A particle in a polyiamond of 42 triangles

·· ▼A ▲B ▼C ▲D ·· ·· ·· ··
·· ▲E ▼F ▲G ▼H ▲I ▼J ▲K ··
▲L ▼M ▲N ▼O ▲P ▼Q ▲R ▼S ▲T
▼U ▲V ▼W ▲X ▼Y ▲Z ▼a ▲b ▼c
▲d ▼e ▲f ▼g ▲h ▼i ▲j ▼k ▲l
▼m ·· ·· ·· ▼n ▲o ▼p ·· ··

These equilateral triangles of side 1 are joined along their common edges. Bound the lowest eigenvalue λ₁ of the continuum −∇² with hard walls. How fast do the bounds converge?

Bounds are rounded outwards (lower ones down, upper ones up), and the tabulated levels μ are rounded down. Gaps and errors come from the printed numbers.

The area is 21√3/2, so Faber–Krahn gives λ₁ ≥ 0.9990. Along the three lattice directions, chord lengths ℓ are at most (6, 5, 5) in O; (5, 5, 5) in N and W; (6, 5, 4) in G, P, Y, Z, i and j. Each chord costs at least π²/ℓ², |∇ψ|² is 2/3 of the three squared derivatives' sum, and no triangle, listed or not, has a smaller Σ1/ℓ² than the first, so λ₁ ≥ (2π²/3)(1/36 + 1/25 + 1/25) ≥ 0.7091.

Crouzeix–Raviart functions are linear on each triangle and match only at edge midpoints. Their lowest level μ obeys μu = 16u − 4s, where s sums u over the other edges of an edge's two triangles. By Collatz–Wielandt, the largest s/u for any positive u on the 53 inner edges bounds μ from below:

edge | u | s | s/u ≤
AB | 12 | 15 + 29 = 44 | 3.667
BC | 15 | 12 + 29 + 13 = 54 | 3.600
BF | 29 | 12 + 15 + 30 + 51 = 108 | 3.725
CD | 13 | 15 + 33 = 48 | 3.693
DH | 33 | 13 + 57 + 53 = 123 | 3.728
EF | 30 | 29 + 31 + 51 = 111 | 3.700
EM | 31 | 30 + 28 + 57 = 115 | 3.710
FG | 51 | 29 + 30 + 57 + 75 = 191 | 3.746
GH | 57 | 33 + 51 + 75 + 53 = 212 | 3.720
GO | 75 | 51 + 57 + 80 + 92 = 280 | 3.734
HI | 53 | 33 + 57 + 38 + 69 = 197 | 3.717
IJ | 38 | 53 + 69 + 18 = 140 | 3.685
IQ | 69 | 53 + 38 + 90 + 77 = 258 | 3.740
JK | 18 | 38 + 27 = 65 | 3.612
KS | 27 | 18 + 55 + 27 = 100 | 3.704
LM | 28 | 31 + 16 + 57 = 104 | 3.715
LU | 16 | 28 + 30 = 58 | 3.625
MN | 57 | 31 + 28 + 80 + 74 = 213 | 3.737
NO | 80 | 75 + 57 + 74 + 92 = 298 | 3.725
NW | 74 | 57 + 80 + 59 + 80 = 276 | 3.730
OP | 92 | 75 + 80 + 90 + 99 = 344 | 3.740
PQ | 90 | 69 + 92 + 99 + 77 = 337 | 3.745
PY | 99 | 92 + 90 + 93 + 95 = 370 | 3.738
QR | 77 | 69 + 90 + 55 + 74 = 288 | 3.741
RS | 55 | 27 + 77 + 74 + 27 = 205 | 3.728
Ra | 74 | 77 + 55 + 83 + 62 = 277 | 3.744
ST | 27 | 27 + 55 + 17 = 99 | 3.667
Tc | 17 | 27 + 33 = 60 | 3.530
UV | 30 | 16 + 59 + 36 = 111 | 3.700
VW | 59 | 74 + 30 + 36 + 80 = 220 | 3.729
Ve | 36 | 30 + 59 + 18 + 26 = 133 | 3.695
WX | 80 | 74 + 59 + 93 + 73 = 299 | 3.738
XY | 93 | 99 + 80 + 73 + 95 = 347 | 3.732
Xg | 73 | 80 + 93 + 42 + 57 = 272 | 3.727
YZ | 95 | 99 + 93 + 83 + 79 = 354 | 3.727
Za | 83 | 74 + 95 + 79 + 62 = 310 | 3.735
Zi | 79 | 95 + 83 + 61 + 56 = 295 | 3.735
ab | 62 | 74 + 83 + 33 + 42 = 232 | 3.742
bc | 33 | 17 + 62 + 42 = 121 | 3.667
bk | 42 | 62 + 33 + 40 + 22 = 157 | 3.739
de | 18 | 36 + 5 + 26 = 67 | 3.723
dm | 5 | 18 | 3.600
ef | 26 | 36 + 18 + 42 = 96 | 3.693
fg | 42 | 73 + 26 + 57 = 156 | 3.715
gh | 57 | 73 + 42 + 61 + 35 = 211 | 3.702
hi | 61 | 79 + 57 + 35 + 56 = 227 | 3.722
hn | 35 | 57 + 61 + 13 = 131 | 3.743
ij | 56 | 79 + 61 + 40 + 29 = 209 | 3.733
jk | 40 | 42 + 56 + 29 + 22 = 149 | 3.725
jp | 29 | 56 + 40 + 12 = 108 | 3.725
kl | 22 | 42 + 40 = 82 | 3.728
no | 13 | 35 + 12 = 47 | 3.616
op | 12 | 29 + 13 = 42 | 3.500

So μ ≥ 16 − 4×191/51 = 52/51, from FG. Liu's bound 1/λ₁ ≤ 1/μ + (0.1893h)² allows for what such functions miss on triangles of side h. With h = 1 it gives λ₁ ≥ 0.9836. From above, take a continuous piecewise linear ψ with these values on the lattice with h = 1/2, where dots lie on the wall:

     ·   ·   ·   ·   ·
       ·   1   2   2   ·
         ·   4   6   5   ·   ·   ·
       ·   5   9  10   8   6   4   ·
     ·   6  10  13  14  12   9   5   ·
   ·   5  10  15  17  16  14  10   5   ·
 ·   3   8  13  17  18  17  13   8   3   ·
   ·   5  10  14  17  17  15  11   5   ·
     ·   5   9  12  14  14  11   6   ·
   ·   2   4   6   9  10   9   6   2   ·
 ·   0   ·   ·   ·   5   6   4   ·   ·   ·
   ·   ·           ·   2   2   ·
     ·               ·   ·   ·

With Σψ² = 6273 and Σψψ′ = 17423 over neighbouring pairs, λ₁ ≤ 32(18819 − 17423)/(18819 + 17423) ≤ 1.233. On finer meshes, the same two methods give:

h | edges | μ | lower | upper | gap/upper | time
1/2 | 232 | 1.141847 | 1.13028 | 1.21962 | 7.3% | 20 ms
1/4 | 968 | 1.16242 | 1.15940 | 1.18742 | 2.4% | 40 ms
1/8 | 3952 | 1.1694635 | 1.168698 | 1.177628 | 0.76% | 0.1 s
1/16 | 15968 | 1.1718517 | 1.171659 | 1.174563 | 0.25% | 1.6 s (also bounding λ₂ to λ₅)

Given λ₂ ≥ 2.69 from the last mesh, Lehmann–Goerisch with 3337 quartic functions narrows this to 1.1730917 ≤ λ₁ ≤ 1.1730999.

Against λ₁ ≈ 1.173096, halving h divides the lower bound's error by 3.13, 3.11 and 3.06 in turn, and the upper bound's by 3.25, 3.16 and 3.09. The widest corners are 240°, where ψ grows as r^(3/4), so the factor should tend to 2^(3/2) = 2.83 rather than 4.